A one-dimensional cluster A₄B₂ with contact forces

The real line holds four bosons A of mass 3 and two bosons B of mass 1. H = Σpᵢ²/2mᵢ + Σgᵢⱼδ(xᵢ − xⱼ) over 15 pairs (ħ = 1), where g(AA) = −1, g(AB) = −1 and g(BB) = 0. Is A₄B₂ stable, and where is the bottom E of its spectrum?

Decimal bounds, including those on the margin of stability, are rounded outwards (lower ones down, upper ones up). Percentages come from the printed bounds.

A pair of reduced mass μ has the cusp exp(−κ|x|), with κ = −μg: κ(AA) = 1 × 3/2 = 3/2, κ(AB) = 1 × 3/4 = 3/4 and κ(BB) = 0 × 1/2 = 0. So A₂ is bound at −½ × 3/2 × 1 = −3/4 and AB is bound at −½ × 3/4 × 1 = −3/8.

Hall–Post: the internal kinetic energy is the sum of the pairs' relative ones with weights (mᵢ + mⱼ)/14, and each weight divides that pair's energy. That gives E ≥ −6 × (3/4)/(3/7) − 8 × (3/8)/(2/7) = −21.

Barta: E is at least the least Hψ/ψ of any positive ψ. The product ψ of the 15 cusps cancels every δ, and decays in each gap at the rate a = Σκ of the pairs spanning it. With vᵢ = −∂ᵢ ln ψ/mᵢ, the nine orderings up to reflection have
ordering | a | v | Hψ/ψ = −Σ½mv² | probability
AAAABB | 6, 9, 9, 6, 3 | −2, −1, 0, 1, 3, 3 | −18 | 150/859
AAABAB | 6, 9, 9, 15/2, 3 | −2, −1, 0, 3/2, 3/2, 3 | −33/2 | 120/859
AAABBA | 6, 9, 9, 15/2, 6 | −2, −1, 0, 3/2, 3/2, 2 | −63/4 | 60/859
AABAAB | 6, 9, 9, 15/2, 3 | −2, −1, 0, 1/2, 3/2, 3 | −63/4 | 120/859
AABABA | 6, 9, 9, 15/2, 6 | −2, −1, 0, 1/2, 3/2, 2 | −15 | 60/859
AABBAA | 6, 9, 9, 9, 6 | −2, −1, 0, 0, 1, 2 | −15 | 25/859
ABAAAB | 6, 15/2, 9, 15/2, 3 | −2, −3/2, −1/2, 1/2, 3/2, 3 | −63/4 | 144/859
ABAABA | 6, 15/2, 9, 15/2, 6 | −2, −3/2, −1/2, 1/2, 3/2, 2 | −15 | 36/859
BAAAAB | 3, 15/2, 9, 15/2, 3 | −3, −3/2, −1/2, 1/2, 3/2, 3 | −33/2 | 144/859
The least value, in AAAABB, proves E ≥ −18. The probabilities go as 1/Πa, halved for AABBAA, ABAABA and BAAAAB with no separate mirror image, and averaging gives E ≤ −13974/859 ≤ −16.2677.

The v need not be a gradient. Squaring ∂ᵢ + mᵢvᵢ proves E ≥ −max Σ½mv² whenever the separation speeds of two neighbours, before and after their exchange, add up to at least −2g: 2 for AA, 2 for AB and 0 for BB. The optimum rounds to this, with v reversed and negated in mirror images.
ordering | v | Σ½mv²
AAAABB | −1.96, −0.96, 0.04, 1.04, 2.74, 2.74 | 16.2772
AAABAB | −2, −1, 0, 1.3, 1.6, 2.88 | 16.3322
AAABBA | −2.02, −1.02, −0.02, 1.39, 1.39, 2.11 | 16.29205
AABAAB | −2.04, −1.04, −0.13, 0.57, 1.57, 2.91 | 16.292
AABABA | −2.06, −1.06, −0.06, 0.53, 1.46, 2.12 | 16.28135
AABBAA | −2.07, −1.07, 0, 0, 1.07, 2.07 | 16.2894
ABAAAB | −2.08, −1.55, −0.46, 0.54, 1.54, 2.93 | 16.2955
ABAABA | −2.11, −1.5, −0.5, 0.5, 1.5, 2.11 | 16.3563
BAAAAB | −2.97, −1.5, −0.5, 0.5, 1.5, 2.97 | 16.3209
In AAAABB, for instance, AA has 2 × 1 = 2, AB has 1.7 + 0.3 = 2 with AAABAB and BB has 2 × 0 = 0. Hence E ≥ −16.3563.

For an upper bound, let the rate in a gap depend freely on the two groups that it separates: a = 6.1 for A–A₃B₂, 2.9 for B–A₄B, 9 for A₂–A₂B₂, 7.6 for AB–A₃B, 5.7 for B₂–A₄, 8.9 for A₃–AB₂ and 9.1 for A₂B–A₂B.
ordering | probability, rounded to sum to 1 | v | Σ½mv² | contacts Σga
AAAABB | 0.1878 | −61/30, −29/30, 1/30, 16/15, 2.8, 2.9 | 17.44 | −6.1 − 9 − 8.9 − 5.7 = −29.7
AAABAB | 0.1408 | −61/30, −29/30, 1/30, 1.3, 47/30, 2.9 | 16.34 | −6.1 − 9 − 8.9 − 7.6 − 2.9 = −34.5
AAABBA | 0.0670 | −61/30, −29/30, 1/30, 1.3, 1.5, 61/30 | 15.78 | −6.1 − 9 − 8.9 − 6.1 = −30.1
AABAAB | 0.1378 | −61/30, −29/30, −0.1, 0.5, 47/30, 2.9 | 15.87 | −6.1 − 9 − 9.1 − 7.6 − 2.9 = −34.7
AABABA | 0.0655 | −61/30, −29/30, −0.1, 0.5, 1.5, 61/30 | 15.31 | −6.1 − 9 − 9.1 − 7.6 − 6.1 = −37.9
AABBAA | 0.0276 | −61/30, −29/30, −0.1, 0.1, 29/30, 61/30 | 15.22 | −6.1 − 9 − 9 − 6.1 = −30.2
ABAAAB | 0.1631 | −61/30, −1.5, −0.5, 0.5, 47/30, 2.9 | 15.96 | −6.1 − 7.6 − 9.1 − 7.6 − 2.9 = −33.3
ABAABA | 0.0388 | −61/30, −1.5, −0.5, 0.5, 1.5, 61/30 | 15.40 | −6.1 − 7.6 − 9.1 − 7.6 − 6.1 = −36.5
BAAAAB | 0.1716 | −2.9, −47/30, −0.5, 0.5, 47/30, 2.9 | 16.52 | −2.9 − 7.6 − 9.1 − 7.6 − 2.9 = −30.1
The unrounded entries give E ≤ −16.2839, and sums of 3, 8 and 24 such functions, which lack in–out correlation between identical particles, give −16.2865, −16.2890 and −16.2897 (0.62 s).

Against E ≤ −16.2897, relative gaps are 29% for Hall–Post, 10% for Barta and 0.075% for the unrounded v, whose bound is −16.3019 (20 ms). Uncertified, the optimum's multipliers (and the trial state) give probability 0.199 (0.190) to AAAABB, 0.170 (0.169) to BAAAAB and 0.162 (0.164) to ABAAAB, the trial state's three likeliest orderings, while ⟨δ⟩ is 2.91 (2.91) for AA, 1.90 (1.89) for AB and 1.29 (1.30) for BB.

The same bound on the fragments gives thresholds of at least −11.8313 for B + A₄B, at least −8.1760 for A + A₃B₂, −15/2 for B₂ + A₄, at least −5.9166 for AB + A₃B, at least −3.9947 for A₂ + A₂B₂, at least −3.9456 for A₂B + A₂B and at least −3.7621 for A₃ + AB₂. So A₄B₂ is stable, by at least 4.4584, or about 27% of |E|.